Boundary terms in a cluster bound for the Hubbard model on a chain with pentagons and five sites per cell at n = 1

Spin-½ electrons move on an infinite one-dimensional lattice with sites A, B, C, D and E in each cell. Each cell's bonds, with the far end's cell offset in brackets, are of four types:
  α: A–B, A–C
  β: B–D, C–E
  γ: D–E
  δ: A–A(1)
Coordination numbers are 4 for A, and 2 for B, C, D and E.

  H = −Σ_bonds t T_ij + Σ_sites U d_i,

with T_ij = Σ_σ (c†_iσ c_jσ + h.c.), n_i = n_i↑ + n_i↓ and d_i = n_i↑ n_i↓. Here t = 1 and U = 5. There is n = 1 electron per site, and e is the ground-state energy per site.

Take the cluster A0 B0 D0 E0 A1 B1, with sites numbered 1 to 6 in that order. Sites are named by position, so B1 is site B of cell 1. Which equalities between the means of equivalent operators raise its lower bound on e most, once the weights of H's own terms are optimized?

Bounds are rounded outwards (lower ones down, upper ones up). Gaps and percentages come from the printed numbers.

Averaging a ground state over the lattice's symmetries keeps its energy and gives equivalent terms equal means. The equivalent sites are B ~ C and D ~ E. So if a cluster operator h has the same total coefficient, for each type of term, as one cell of H − μ Σ n_i, then 5e − 5μ = ⟨h⟩, which is at least the lowest level λ of h over all sectors of particle number and Sᶻ. Each bound has its own best μ, and a cluster's means refer to a mixture of the lowest states of h with the right density. The cluster has the bonds α 12 56, β 23, γ 34, δ 15. Equal weights give
  h = −(T_12 + T_15 + T_34 + T_56) − 2 T_23 + 2.5(d_1 + d_5) + 5(d_2 + d_3 + d_4 + d_6) − μ[0.5(n_1 + n_5) + (n_2 + n_3 + n_4 + n_6)],
and e ≥ −0.8475 at μ ≈ 2.50. The largest sector has 400 states. Some of the means that should agree are (uncertified)
  d_2 0.134, d_6 0.060;
  d_3 0.130, d_4 0.033;
  T_12 0.724, T_56 1.054.
The optimized weights, at μ = 2.5, round to
  h = −1.84 T_12 − 0.16 T_56 − 2 T_23 − T_34 − T_15 + 3.76 d_1 + 1.24 d_5 + 10.13 d_2 − 0.13 d_6 + 9.25 d_3 + 0.75 d_4 − 1.88 n_1 − 0.62 n_5 − 5.07 n_2 + 0.07 n_6 − 4.62 n_3 − 0.38 n_4.
With 0, 1, 2, … electrons the lowest levels are about 0.00, −7.29, −12.33, −14.62, −15.77, −16.145, −16.144, −16.136, −15.77, −14.62, −12.33, −7.29, 0.00. The proved minimum gives e ≥ [−16.1453 + 2.5 × 5]/5 ≥ −0.7291. A separate certificate, not shown, has less rounded coefficients, and its own minimum over all particle numbers gives −0.7288.

Upper bounds come from trial states. Uncorrelated sites, filled at random so as to minimize just the on-site terms, have energy 0. A Hartree–Fock state in a doubled cell (local spins up to 0.43, hardly any net spin) gives e ≤ −0.4170. Matrix-product states of bond dimension 16, 40 and 100 give e ≤ −0.4814, −0.4912 and −0.5217. A gap is the distance from a lower bound to −0.5217, relative to the energy 0.5217 gained over the uncorrelated sites.

If operators F and G are equivalent in the lattice, a multiple of F − G may be added to h, and the best one forces ⟨F⟩ = ⟨G⟩. We write S_i for the spin at i, X_ij = Σ_σ (c†_iσ c_jσ + h.c.) n_i,−σ and S_ij = ½ c†_i σ c_j + h.c. (σ being the Pauli matrices). For the five types of operator whose means disagree most, among simple ones on up to three orbitals, imposing just the most violated relation gives
  n_4 T_13 − n_3 T_14, with mean 0.565: e ≥ −0.7107;
  n_5 T_13 − n_5 T_14, with mean 0.559: e ≥ −0.7051;
  T_13 − T_14, with mean 0.481: e ≥ −0.7087;
  n_1 T_45 − n_1 T_35, with mean 0.466: e ≥ −0.7125;
  n_3 T_45 − n_4 T_35, with mean 0.408: e ≥ −0.7195.
Each step below makes such trials and keeps the best, reoptimizing all coefficients. An arrow is a translation, and ~ another symmetry.
step | F | G | their sites | ⟨F⟩, ⟨G⟩ before | both after | lower bound | its rise as a share of the starting gap
1 | n_5 T_13 | n_5 T_14 | A1 A0 D0 ~ A1 A0 E0 | 0.078, −0.481 | 0.002 | −0.7051 | 11%
2 | S_4·S_5 | S_3·S_5 | E0 A1 ~ D0 A1 | 0.108, −0.152 | 0.011 | −0.6864 | 9.0%
3 | n_5 S_1·S_3 | n_5 S_1·S_4 | A1 A0 D0 ~ A1 A0 E0 | 0.057, −0.129 | −0.006 | −0.6808 | 2.7%
4 | S_3·S_45 | S_4·S_35 | D0 E0 A1 ~ E0 D0 A1 | 0.165, −0.031 | 0.021 | −0.6750 | 2.8%
5 | S_5·S_13 | S_5·S_14 | A1 A0 D0 ~ A1 A0 E0 | 0.121, 0.005 | 0.095 | −0.6708 | 2.0%
6 | n_4 T_13 | n_3 T_14 | E0 A0 D0 ~ D0 A0 E0 | −0.020, −0.106 | −0.047 | −0.6688 | 1.0%
7 | T_25 | T_16 | B0 A1 ~ A0 B1 | 0.063, −0.039 | 0.030 | −0.6676 | 0.6%
8 | S_4·S_13 | S_3·S_14 | E0 A0 D0 ~ D0 A0 E0 | 0.092, 0.003 | 0.041 | −0.6662 | 0.7%
9 | X_26 | X_62 | B0 B1 ~ B1 B0 | −0.132, −0.176 | −0.153 | −0.6658 | 0.2%

At step 2 the largest mismatch, 0.292 between n_3 T_45 and n_4 T_35, would have gained 0.0031, against 0.0187 for the one kept.

Optimizing the weights of H's terms imposes 7 relations and gives −0.7288. Whole families, with P_ij = c†_i↑ c†_i↓ c_j↓ c_j↑ + h.c., Y_ij = Σ_σ (c†_iσ c_jσ + h.c.)(n_i,−σ − n_j,−σ)² and R_kij = c†_k↑ c†_k↓ (c_i↓ c_j↑ + c_j↓ c_i↑) + h.c., add to that:
family | more relations | lower bound | share of that gap closed
+ X_ij | 11 | −0.6885 | 19%
+ S_k·S_ij | 11 | −0.6886 | 19%
+ T_ij | 3 | −0.6962 | 16%
+ d_k T_ij | 11 | −0.6979 | 15%
+ n_k T_ij | 11 | −0.6982 | 15%
+ Y_ij | 4 | −0.7012 | 13%
+ S_i·S_j | 4 | −0.7035 | 12%
+ n_k S_i·S_j | 11 | −0.7038 | 12%
+ R_kij | 11 | −0.7121 | 8.1%
+ P_ij | 4 | −0.7171 | 5.6%
+ d_k S_i·S_j | 11 | −0.7219 | 3.3%
+ n_i n_j | 4 | −0.7279 | 0.4%
+ n_i d_j | 11 | −0.7280 | 0.4%
+ n_k n_i n_j | 3 | −0.7281 | 0.3%
+ the families on up to two orbitals together | 45 | −0.6637 | 31%
+ the families on up to three orbitals together | 114 | −0.6586 | 34%
The first eight families' largest mismatches at the optimized weights are X_31 0.019 against X_41 −0.240; S_4·S_13 0.166 against S_3·S_14 0.000; T_13 0.000 against T_14 −0.481; d_1 T_45 0.054 against d_1 T_35 −0.060; n_4 T_13 0.084 against n_3 T_14 −0.481; Y_13 0.000 against Y_14 −0.312; S_1·S_3 0.099 against S_1·S_4 −0.134; n_5 S_1·S_3 0.099 against n_5 S_1·S_4 −0.134.
The family d_i d_j, with four relations, gains next to nothing alone and has no row. The last row took 30 s from a warm start, and the nine chosen relations reach 90% of its gain over their starting point.

The gap 0.1369 of the best bound splits among the terms of H by the difference of their uncertified means:
term | coefficient per site | mean in the bound | in the best trial state | part of the gap
d_i on A | 1 | 0.1362 | 0.0998 | −0.036
d_i on B and C | 2 | 0.0858 | 0.0792 | −0.013
d_i on D and E | 2 | 0.0742 | 0.0750 | 0.002
T_ij on α bonds | −0.4 | 0.6943 | 0.5263 | 0.067
T_ij on β bonds | −0.4 | 0.9934 | 1.1478 | −0.062
T_ij on γ bonds | −0.2 | 0.7346 | 0.5289 | 0.041
T_ij on δ bonds | −0.2 | 1.4630 | 0.7728 | 0.138

Result: −0.6586 ≤ e ≤ −0.5217, a gap of 26%. The lower bound comes from adding the families on up to three orbitals together, by a separate certificate that is not shown. The best mean-field energy found, −0.4170, is too high by 0.1047 to 0.2416.